Extended Bose–Hubbard model on the comb at filling 1

Each site of the infinite comb (a backbone of A sites, each with one B site hanging from it) holds any number of bosons, n = b†b. An A site (1/2 of all) has 2 backbone bonds and 1 tooth bond, and a B site has 1 tooth bond.
H = −Σ_backbone K_ij − ¼ Σ_tooth K_ij + (3/2) Σ_backbone n_i n_j + (3/8) Σ_tooth n_i n_j + Σ u_i, with K_ij = b_i†b_j + h.c. and u = 4n(n − 1).
Bound e, the lowest energy per site at mean density ⟨n⟩ = 1.

Bounds and percentage ranges are rounded outwards (lower ends down, upper ends up). Gaps and other percentages come from the printed numbers.

Anderson's bound writes H as a sum of overlapping cluster Hamiltonians h, each at least its lowest level. A chemical potential handles the density: replacing u by v = u − 4n shifts e by −4. Each h conserves N = Σ n, so small N can be diagonalized (levels at or near the minimum are rounded down, to certified floors). For the tail of large N, h is bounded by a sum of one-site floors, since ±K_ij ≤ n_i + n_j, and n_i n_j ≥ 0.
A backbone bond has h = −K₁₂ + (3/2)n₁n₂ + (4/9)(v₁ + v₂). On |1, 1⟩, |2, 0⟩ (symmetrized) it is [−37/18, −2; −2, 0]. For N = 0…4 the lowest levels are 0, −2.778, −3.2765, −1.235, 3.279. For whole n the floor is (16/9)n² − (41/9)n ≥ 5n − 38/3 on each end, so h ≥ 5N − 76/3, which is at least −0.3334 from N = 5 on.
A tooth bond, from A to B, has h = −¼K₁₂ + (3/8)n₁n₂ + (1/9)v₁ + v₂. On |0, 2⟩, |1, 1⟩, |2, 0⟩ it is [0, −¼√2, 0; −¼√2, −293/72, −¼√2; 0, −¼√2, 0]. For N = 0…3 the lowest levels are 0, −4.017, −4.13, −3.358. For whole n the floor is (4/9)n² − (41/36)n ≥ 2n − 49/9 on A and 4n² − 8.25n ≥ 2n − 6.25 on B, so h ≥ 2N − 421/36, which is at least −3.6945 from N = 4 on.
So e ≥ 4 + 1/2 × (−3.2765) + 1/2 × (−4.13) ≥ 0.296.

For the star of bonds around an A site, let h be 0.77u − 4n at the centre, plus the mean of 0.23u − 1.29n − K + 1.5n n_centre over its 2 backbone neighbours, plus u − 5.29n − 0.25K + 0.375n n_centre for its tooth neighbour. For N = 0…7 the lowest levels are 0, −5.341, −9.111, −9.4866, −9.4874, −8.921, −7.943, −6.454, and none is below −4.542 from there to N = 10. For whole n the floor is 3.08n² − 8.33n ≥ 2n − 8.34 on the centre, 0.46n² − 1.605n ≥ 2n − 7.06 on each of 2 tips and 4n² − 9.54n ≥ 2n − 7.54 on one tip, so h ≥ 2N − 30, which is at least −8 from N = 11 on. The stars add up to H with u replaced by u − 5.29n, so e ≥ 5.29 + 1/2 × (−9.4874) ≥ 0.546.

Trial states bound e from above. The best Gutzwiller product of one-site states that was found has probabilities P(0), P(1), … ≈ 0.102, 0.808, 0.089, 0.001, <0.001, … with |⟨b⟩| = 0.69 on A, and 0.001, 0.987, 0.012, <0.001, … with |⟨b⟩| = 0.18 on B. From its unrounded amplitudes, on-site energy 0.4184, neighbours' interaction 0.9214 and hopping −0.501 give e ≤ 0.839. Products of clusters of 2 and 1 sites, holding 1/2 of the backbone bonds, give 0.764. A pair gas starts from n = 1 everywhere, with energy 0.9375. Exciting a bond to (|2, 0⟩ + |0, 2⟩)/√2 costs Δ = 13/2 and 61/8, with matrix element τ = 2 and 1/2 on backbone and tooth bonds. Let ψ be the square root of a distribution that excites disjoint bonds with weight y² each, y = 0.25 and 0.058. As ψ ≥ 0 and no off-diagonal element of H is positive, other hops can be dropped, and a bond that is excited with probability w adds at most w(Δ − 2τ/y). The monomer–dimer recursion gives w ≥ 0.05248 and 0.003000. With 1/2 and 1/2 bonds per site that adds at most −0.2637, so e ≤ 0.674. Matrix-product states of bond dimension 2, 4, 8 and 12 give 0.717, 0.628, 0.627 and 0.627.

In the table, a cluster's bonds first have equal weights within a class, each with its share of its ends. Then each u, n, K_ij and n_i n_j gets its own weight. The chemical potential is optimized for every entry. Sectors up to the listed N (lower for a row's smaller clusters) are certified one by one, on symmetric states, which hold the lowest level by Perron–Frobenius. A double star is a bond and every bond that touches it. An asterisk means that the tail's floor is reached, so a higher N could do better. Gaps from the reweighted bounds to 0.627 are relative to T = 0.592, the size of the hopping energy in the matrix-product state.
clusters | sites | N ≤ | states in the largest sector | e ≥ (equal) | e ≥ (reweighted) | gap | seconds
bonds | 2, 2 | 24 | 25 | 0.296 | 0.346* | 47% | 0.3
stars | 4 | 10 | 161 | 0.523 | 0.546 | 14% | 0.2
sections 2 sites long | 4 | 10 | 146 | 0.364 | 0.364 | 44% | 0.1
sections 3 sites long | 6 | 15 | 7872 | 0.518 | 0.547 | 14% | 2
double stars | 6, 4 | 15 | 7752 | 0.542 | 0.589 | 6.4% | 2

Once averaged over the lattice's symmetries, a state has the same ⟨n⟩, ⟨u⟩ and ⟨K⟩ throughout each class, and reweighting exploits that. The optimum of the equally weighted double stars has these uncertified averages (leaving out a cluster whose bonds' best weights are nearly 0, where any missing share lies):
part | averages | its best share of the class's u or K
α: 2 A sites of degree 3 | ⟨n⟩ = 0.98, ⟨u⟩ = 0.75 | 0.90
β: 2 A sites of degree 1 | ⟨n⟩ = 1.01, ⟨u⟩ = 0.64 | 0.09
γ: 2 B sites of degree 1 | ⟨n⟩ = 1.01, ⟨u⟩ = 0.08 | 1.00
1 backbone bond α–α | ⟨K⟩ = 1.08 | 0.44
2 backbone bonds α–β | ⟨K⟩ = 1.38 | 0.55
2 tooth bonds α–γ | ⟨K⟩ = 0.40 | 1.00
After reweighting, ⟨u⟩ = 0.75 on A sites, ⟨u⟩ = 0.07 on B sites, ⟨K⟩ = 1.27 on backbone bonds and ⟨K⟩ = 0.35 on tooth bonds. Leaving the weights of n, of u or of the bonds unoptimized gives 0.568, 0.553 or 0.559. With all weights free, also making equivalent sites agree on every P(n) up to n = 4 gives 0.590. Thus 0.590 ≤ e ≤ 0.627, and the Gutzwiller bound is too high by 35% to 43% of T.

With the hopping scaled by s, using reweighted double stars:
s | e ≥ | Gutzwiller e ≤ | its largest |⟨b⟩|
1/4 | 0.916 | 0.938 | 0
1/2 | 0.852 | 0.938 | 0
3/4 | 0.741 (limited by the tail) | 0.930 | 0.42
5/4 | 0.405 | 0.692 | 0.78
3/2 | 0.199 | 0.515 | 0.84
2 | −0.255 | 0.106 | 0.89
As e is concave in s, the true hopping energy at s = 1 is at least (0.199 − 0.627)/0.5 = −0.856 and at most (0.627 − 0.741)/0.25 = −0.456.